Handy–Bessis bounds for a linear rotor in the potential −6 cos²θ + 15 cos⁴θ, with M = 2

A linear rigid rotor at an angle θ to a field has H = J² + V, with V = −6 cos²θ + 15 cos⁴θ, in units of its rotational constant. Its angular momentum about the field is M = 2, and J is not truncated. Bound the lowest level of this sector, E₀.

Bounds, including derived ones, are rounded outwards (lower ones down, upper ones up). Widths and widening factors come from the printed numbers.

Let z = cos θ, with a prime for d/dz. The lowest state has no node, so μₜ = ∫zᵗ Gψ dz, with G = (1 − z²), are the moments of a positive measure. For a test function Gh, (H − E)Gh = GR with
  R = (z² − 1)h″ + 6zh′ + (15z⁴ − 6z² + 6 − E)h.
At E = E₀, ∫GRψ dz = 0. Taking h = zᵗ for even t gives
  15μₜ₊₄ − 6μₜ₊₂ + [(t + 2)(t + 3) − E]μₜ − t(t − 1)μₜ₋₂ = 0
With μ₀ = 1, in terms of E and μ₂,
  μ₄ = (−6 + E + 6μ₂)/15
  μ₆ = (−2 + 2E − 88μ₂ + 5Eμ₂)/75
  μ₈ = (1248 − 228E + 5E² − 888μ₂ + 60Eμ₂)/1125
  μ₁₀ = (−1284 − 436E + 20E² + 34404μ₂ − 2120Eμ₂ + 25E²μ₂)/5625
  μ₁₂ = (−702504 + 137424E − 3770E² + 25E³ + 325224μ₂ − 29160Eμ₂ + 450E²μ₂)/84375

Their Hankel matrix must be positive, also when weighted by 1 − z². For instance,
  μ₄ − μ₂² = (−6 + E + 6μ₂ − 15μ₂²)/15 ≥ 0
  μ₂μ₆ − μ₄² = (−36 + 12E − E² + 66μ₂ − 6Eμ₂ − 300μ₂² + 15Eμ₂²)/225 ≥ 0
Where that fails, some h has R > 0, which the integral above forbids at E₀. At E = 5.2,
  h = 1
  h′ = 0
  h″ = 0
  R = 15z⁴ − 6z² + 0.8
R is positive for −1 < z < 1, with minimum 0.20 at z ≈ ±0.447. As h > 0 too, the local energy E + R/h exceeds E, and E₀ > 5.2 (Barta).
At E = 5.75,
  h = −z⁴ + 0.3z² + 3
  h′ = −4z³ + 0.6z
  h″ = −12z² + 0.6
  R = −15z⁸ + 10.5z⁶ + 6.95z⁴ − 1.725z² + 0.15
R is positive for −1 < z < 1, with minimum 0.056 at z ≈ ±0.323. Also h > 0, so E₀ > 5.75.
At E = 7,
  h = z² − 2.2
  h′ = 2z
  h″ = 2
  R = 15z⁶ − 39z⁴ + 26.2z² + 0.2
R is positive for −1 < z < 1, with minimum 0.20 at z = 0. Here h < 0, so the local energy E + R/h is below E, and E₀ < 7.
At E = 5.87,
  h = z⁴ − 0.17z² − 2.5
  h′ = 4z³ − 0.34z
  h″ = 12z² − 0.34
  R = 15z⁸ − 8.55z⁶ − 0.35z⁴ + 0.5979z² + 0.015
R is positive for −1 < z < 1, with minimum 0.015 at z = 0. Here h < 0, so the local energy E + R/h is below E, and E₀ < 5.87.
The table has the best bounds found as more moments are used, each with an exactly checked h. Diagonalization guides the search for E. The interval's width is relative to the first excitation energy in this sector, E₁ − E₀ ≈ 6.36.

moments up to | largest parity block | E₀ | width | seconds
z⁴ | 2 | [5.39, 15.1] | 1.5 | 0.04
z⁶ | 2 | [5.44, 6.9] | 0.23 | 0.03
z⁸ | 3 | [5.77, 5.860] | 0.014 | 0.04
z¹⁰ | 3 | [5.828, 5.849] | 0.0033 | 0.04
z¹² | 4 | [5.84161, 5.8428] | 1.9×10⁻⁴ | 0.04
z¹⁴ | 4 | [5.841903, 5.84203] | 2.0×10⁻⁵ | 0.05
z¹⁶ | 5 | [5.8419442, 5.8419509] | 1.1×10⁻⁶ | 0.04
z²⁰ | 6 | [5.84194850, 5.84194853] | 4.7×10⁻⁹ | 0.06

With moments up to z⁸: leaving out the matrix weighted by 1 − z² widens the interval to [5.44, 5.860], by a factor of 4.7.

Perturbation theory about the free rotor multiplies its lowest state by 1 + h₁ + h₂ + …, with
  h₁ = (6z² − 35z⁴)/84
  h₂ = (367104z² + 464324z⁴ − 132300z⁶ + 2546775z⁸)/42378336
Its partial sums, of the terms as rounded, compare with the best bounds on E₀ as follows.

order | energy term | sum | (sum − nearer bound)/(E₁ − E₀)
0 and 1 | 41/7 ≈ 5.857142857 | 5.857142857 | 0.0024
2 | ≈ −0.017325079 | 5.839817778 | −3.4×10⁻⁴
3 | ≈ 0.002453072 | 5.842270850 | 5.1×10⁻⁵
4 | ≈ −0.000370115 | 5.841900735 | −7.5×10⁻⁶
5 | ≈ 0.000054643 | 5.841955378 | 1.1×10⁻⁶
6 | ≈ −0.000007810 | 5.841947568 | −1.5×10⁻⁷

Let E* be the lowest level for M = 3. With test functions (1 − z²)^(3/2) h,
  R = (z² − 1)h″ + 8zh′ + (15z⁴ − 6z² + 12 − E)h
  15μₜ₊₄ − 6μₜ₊₂ + [(t + 3)(t + 4) − E]μₜ − t(t − 1)μₜ₋₂ = 0
  μ₄ = (−12 + E + 6μ₂)/15
  μ₆ = (−14 + 2E − 138μ₂ + 5Eμ₂)/75
  μ₈ = (3276 − 328E + 5E² − 1608μ₂ + 60Eμ₂)/1125
At E = 11.4,
  h = z² + 30
  h′ = 2z
  h″ = 2
  R = 15z⁶ + 444z⁴ − 161.4z² + 16
R is positive for −1 < z < 1, with minimum 1.4 at z ≈ ±0.424. Also h > 0, so E* > 11.4.
At E = 11.79,
  h = z⁴ − 0.31z² − 2.92
  h′ = 4z³ − 0.62z
  h″ = 12z² − 0.62
  R = 15z⁸ − 10.65z⁶ + 2.27z⁴ − 0.1251z² + 0.0068
R is positive for −1 < z < 1, with minimum 0.0048 at z ≈ ±0.190. Here h < 0, so the local energy E + R/h is below E, and E* < 11.79.
Moments up to z²⁰ put E* in [11.78375235, 11.78375237], and E* − E₀ in [5.94180382, 5.94180387].